Weighted clusters for the SU(4) Heisenberg model on the anisotropic kagome lattice, J = (1, 0.5)

SU(4) spins, each with four colours, sit on the infinite anisotropic kagome lattice. Its 2D cell has three sites (A, B1, B2), and B1(0,1) is B1 shifted by (0,1) cells. Each cell's six bonds form two symmetry classes:
class 1, J₁ = 1: A–B1, A–B1(0,1), A–B2, A–B2(−1,1) (making a connected net)
class 2, J₂ = 0.5: B1–B2, B1–B2(−1,0) (making chains)
H = Σ J Pᵢⱼ counts each bond once. Pᵢⱼ swaps two sites' colours. Bound the ground-state energy per site, e.

Bounds are rounded outwards (lower ones down, upper ones up). Unless stated otherwise, gaps and percentages come from the printed numbers.

Let p₁, p₂ be the means of ⟨P⟩ over each class. Then e = (4/3)p₁ + (1/3)p₂. The contents of Young diagrams with at most four rows show 4p₁ ≥ −3 on a four-arm star (A, B1, B2, B1(0,1), B2(−1,1)) and 2p₁ + 2p₂ ≥ −3 on a four-arm star (B1, A, B2, A(0,−1), B2(−1,0)). Multiplying by 0.25 and 1/6 and summing gives e ≥ −1.2500.

Any state bounds e from above. These repeat a unit along the given cell vectors, perhaps with commuting or disjoint gates on top, so that interval arithmetic can evaluate them on the infinite lattice.
optimized unit | repeated by | e ≤
three unentangled spins | (1,0) (0,1) | 10⁻⁶
one 8-site and one 7-site cluster | (2,−3) (1,1) | −0.7244
one 8-site and one 7-site cluster joined by five 2-site gates | (2,−5) (1,0) | −0.7440

For Anderson's cluster bound, spread one cell's total couplings, 4 for p₁ and 1 for p₂, over the matching terms in a cluster, to make an operator W. Averaged over its symmetry copies, ⟨W⟩ = 3e in the ground state, so e ≥ λ/3 for its lowest eigenvalue λ. The weights can be tuned, and other terms added with weights that cancel over equivalent places, since neither changes that average. These are five of 38 clusters tried with tuned weights, each the best trade-off of bound and simplicity in its size range, except IV, picked as a weaker contrast:
I, A with its four neighbours: A, B1, B2, B1(0,1), B2(−1,1)
II, A with its four neighbours and two further sites: A, B1, B2, B1(0,1), B2(−1,1), B1(−1,1), A(−1,1)
III, a class-1 bond with its five neighbours and one further site: A, B1, B2, B2(−1,1), B1(0,1), B2(−1,0), A(0,−1), A(1,−1)
IV, a hexagon with two of its six neighbours: A, B2, B1(1,0), A(1,0), B2(0,1), B1(0,1), A(0,1), A(1,−1)
V, a class-1 bond with its five neighbours and three further sites: A, B1, B2, B2(−1,1), B1(0,1), B2(−1,0), A(0,−1), A(1,−1), B1(1,0), B1(−1,1)

The table has certified lower bounds on e, with the number of free weights in brackets. The gap is from a row's best bound to the best trial state's energy, relative to 1.1607, that state's depth below the infinite-temperature energy 5/12.
cluster | sites | bonds by class | equal weights | tuned weights | added pair terms | added three-site terms | gap | seconds
I | 5 | 4+2 | −1.3334 | none free | none free | none free | 51% | <0.1
II | 7 | 6+3 | −1.3184 | −1.0985 (7) | −1.0934 (10) | −1.0864 (20) | 29% | 0.8
III | 8 | 7+3 | −1.2445 | −1.0686 (8) | −1.0659 (15) | −1.0566 (37) | 27% | 2
IV | 8 | 8+2 | −1.4076 | −1.3156 (1) | none free | none free | 49% | 0.4
V | 10 | 8+5 | −1.2686 | −1.0453 (11) | −1.0415 (29) | not run | 26% | 8
On V, tuned weights close 43% of the gap from −1.2686 and added pair terms 0.72%. The 7 sites of II beat the 8 of IV by 0.2292.

Number the sites of V from 1 to 10. Each row's terms share its weight evenly.
for | terms | equal weight | mean in a ground state of that W | tuned weight
p₁ | 1–2 | 0.5 | −0.355 | 0.85
p₁ | 1–3 | 0.5 | −0.355 | 0.86
p₁ | 1–4 | 0.5 | −0.797 | 0.7
p₁ | 1–5 | 0.5 | −0.861 | 0.69
p₁ | 2–7 | 0.5 | −0.919 | 0.45
p₁ | 3–8 | 0.5 | −0.919 | 0.45
p₁ | 6–7 | 0.5 | −0.998 | 0
p₁ | 8–9 | 0.5 | −0.998 | 0
p₂ | 2–3 | 0.2 | 0.093 | 0.51
p₂ | 2–6 | 0.2 | −0.889 | 0.27
p₂ | 3–9 | 0.2 | −0.889 | 0.28
p₂ | 4–5 | 0.2 | −0.993 | −0.07
p₂ | 4–10 | 0.2 | −0.848 | 0.01
Equal weights let p₁ be −0.998 on 6–7 but −0.355 on the equivalent 1–3. Tuning gives these two terms the weights 0 and 0.86, and both means become −0.661 in a mixture of the tuned W's lowest states. For the Young diagrams [3,3,3,1], [6,2,1,1], [4,3,2,1], [3,3,2,2], [4,2,2,2], W's lowest levels are −3.1363, −3.1350, −3.1349, −3.1315, −3.1279, and no other sector goes below the least of them. With these rounded weights, interval Cholesky factorization proves W ≥ −3.1363, so e ≥ −1.0455. The table's −1.0453 comes from a separate certificate, with the weights tuned to seven decimals.

That optimum still tells apart operators that the lattice makes equivalent. Added terms equalize the sets (a), (b) and (c) in turn, each the best of up to four tried, using six of the 18 further free weights.
set | added terms | mean just before its turn | weight
(a) | P on 2–9 | 0.418 | 0.006
(a) | P on 3–6 | 0.418 | 0.005
(a) | P on 5–10 | −0.304 | −0.011
(b) | P on 4–7 | 0.371 | 0.001
(b) | P on 5–8 | 0.440 | 0.013
(b) | P on 7–10 | 0.156 | −0.014
(c) | P on 2–10 | 0.288 | −0.016
(c) | P on 4–6 | 0.393 | 0.007
(c) | P on 5–9 | 0.437 | 0.009
The 13 earlier weights are now 0.87, 0.869, 0.716, 0.681, 0.449, 0.443, −0.012, −0.016, 0.466, 0.27, 0.27, −0.053, 0.047. With this rounding, W ≥ −3.1263, so e ≥ −1.0421, a gain of 0.0034. With unrounded weights, the three steps bring 79%, 8% and 13% of the gain. The table's −1.0415 comes from a separate certificate, with all 29 free weights tuned to seven decimals.

The best lower bound is the table's entry for V with added pair terms, whose certificate isn't printed. So −1.0415 ≤ e ≤ −0.7440, which is 0.7440 to 1.0415 below the unentangled state's 0.
uncertified mean | optimum of cluster V | best trial state | difference × coefficient in e
p₁ | −0.6595 | −0.4894 | 0.2268
p₂ | −0.4864 | −0.2747 | 0.0706
The last column adds up to 0.2974, which differs from cluster V's gap of 0.2975 owing to rounding.

Retuning cluster III, without added terms, at other values of J₂ gives these bounds, beside its uncertified means:
J₂ | e ≥ | p₁ | p₂
−0.1 | −0.9246 | −0.69 | 0.12
0.1 | −0.9367 | −0.69 | −0.30
0.3 | −0.9932 | −0.67 | −0.51
0.7 | −1.1563 | −0.62 | −0.70
0.9 | −1.2544 | −0.59 | −0.77
1.3 | −1.4734 | −0.55 | −0.86
Used as a trial state at another J₂, the original ground state has energy e + ((2/3)p₂)(J₂ − 0.5), which can't be below that row's bound. Since e ≤ −0.7440, J₂ = −0.1 gives p₂ ≤ (−0.9246 + 0.7440)/(−0.4) ≤ 0.452.